Energy bounds for the spin-1 Heisenberg chain with silver-mean bonds

An infinite chain has spins Sₙ of length 1 (ħ = 1). A bond of type A adds 0.5 Sₙ·Sₙ₊₁ to H, and one of type B adds Sₙ·Sₙ₊₁. The letters are those of the infinite word that A → AAB, B → A generates. Bound the ground-state energy per site, e.

Bounds are rounded outwards (lower ones down, upper ones up). Gaps come from the printed bounds.

The word begins AABAABAAABAABAAABAABAABA. The letter counts transform by [[2, 1], [1, 0]], with leading eigenvalue 1 + √2, so A and B have frequencies √2/2 and (2 − √2)/2. Counting longer words in the substituted ones gives theirs likewise. Share each term equally among the windows of three spins that hold it. H is the sum of the windows' operators, so e is at least the mean of their lowest levels.

bonds | frequency | operator | lowest level
AA | −1 + √2 | 0.25 S₁·S₂ + 0.25 S₂·S₃ | −0.75
AB | (2 − √2)/2 | 0.25 S₁·S₂ + 0.5 S₂·S₃ | −(2 + √7)/4 ≈ −1.16144
BA | (2 − √2)/2 | 0.5 S₁·S₂ + 0.25 S₂·S₃ | −(2 + √7)/4 ≈ −1.16144

So e ≥ −0.9911.

On four spins equal shares give −1.0175. Shares may depend on the word, if they still add up along the chain. These optimized and rounded ones do better:

bonds | frequency | operator | lowest level
AAA | (−4 + 3√2)/2 | 0.1 S₁·S₂ + 0.3 S₂·S₃ + 0.1 S₃·S₄ | −0.7585
AAB | (2 − √2)/2 | 0.1 S₁·S₂ + 0.25 S₂·S₃ + 0.3 S₃·S₄ | −0.9898
ABA | (2 − √2)/2 | 0.15 S₁·S₂ + 0.4 S₂·S₃ + 0.15 S₃·S₄ | −1.0560
BAA | (2 − √2)/2 | 0.3 S₁·S₂ + 0.25 S₂·S₃ + 0.1 S₃·S₄ | −0.9898

So e ≥ −0.9812.

On five spins equal shares give −0.9618. These optimized and rounded ones do better:

bonds | frequency | operator | lowest level
AAAB | (−4 + 3√2)/2 | 0.06 S₁·S₂ + 0.16 S₂·S₃ + 0.12 S₃·S₄ + 0.1 S₄·S₅ | −0.6393
AABA | (2 − √2)/2 | 0.08 S₁·S₂ + 0.18 S₂·S₃ + 0.4 S₃·S₄ + 0.14 S₄·S₅ | −1.1693
ABAA | (2 − √2)/2 | 0.14 S₁·S₂ + 0.4 S₂·S₃ + 0.18 S₃·S₄ + 0.08 S₄·S₅ | −1.1693
BAAA | (−4 + 3√2)/2 | 0.1 S₁·S₂ + 0.12 S₂·S₃ + 0.18 S₃·S₄ + 0.06 S₄·S₅ | −0.6714
BAAB | 3 − 2√2 | 0.1 S₁·S₂ + 0.1 S₂·S₃ + 0.1 S₃·S₄ + 0.1 S₄·S₅ | −0.5830

So e ≥ −0.9441.

From above, cut the chain into blocks in symmetrized ground states, so that cut bonds average to zero. For example, open blocks have ground energies −1.000 for A, −2.000 for B, −2.323 for AAA, −3.229 for AAB and −3.000 for ABA. Optimized cuts give e ≤ −0.707 for blocks of up to 2 spins, −0.810 for 4, −0.842 for 6, −0.860 for 8 and −0.873 for 10. With up to six, the main blocks are BAAAB (24% of the spins), BAABA (22%) and ABAAB (21%). After 8 substitutions A and B become blocks of 1393 and 577 spins that tile the chain with the frequencies of A and B. On them, matrix-product states of bond dimension 16 have energies of at most −1281.51 and −529.68, so the mean energy over the mean length gives e ≤ −0.919.

In the optimized lower bounds below, each window may pass to the next any operator on their common spins, which can beat the shares printed above. A gap is the distance to −0.919, as a fraction of |e| ≈ 0.919.

spins | words | equal shares | gap | optimized | gap | time
3 | 3 | −0.9911 | 7.8% | −0.9911 | 7.8% | 0.1 s
4 | 4 | −1.0175 | 11% | −0.980 | 6.6% | 0.2 s
5 | 5 | −0.9618 | 4.7% | −0.943 | 2.6% | 0.8 s
6 | 6 | −0.971 | 5.7% | −0.942 | 2.5% | 2 s

Hence −0.942 ≤ e ≤ −0.919. The lower bound comes from the optimized windows of six spins in this table, by a separate certificate that is not printed.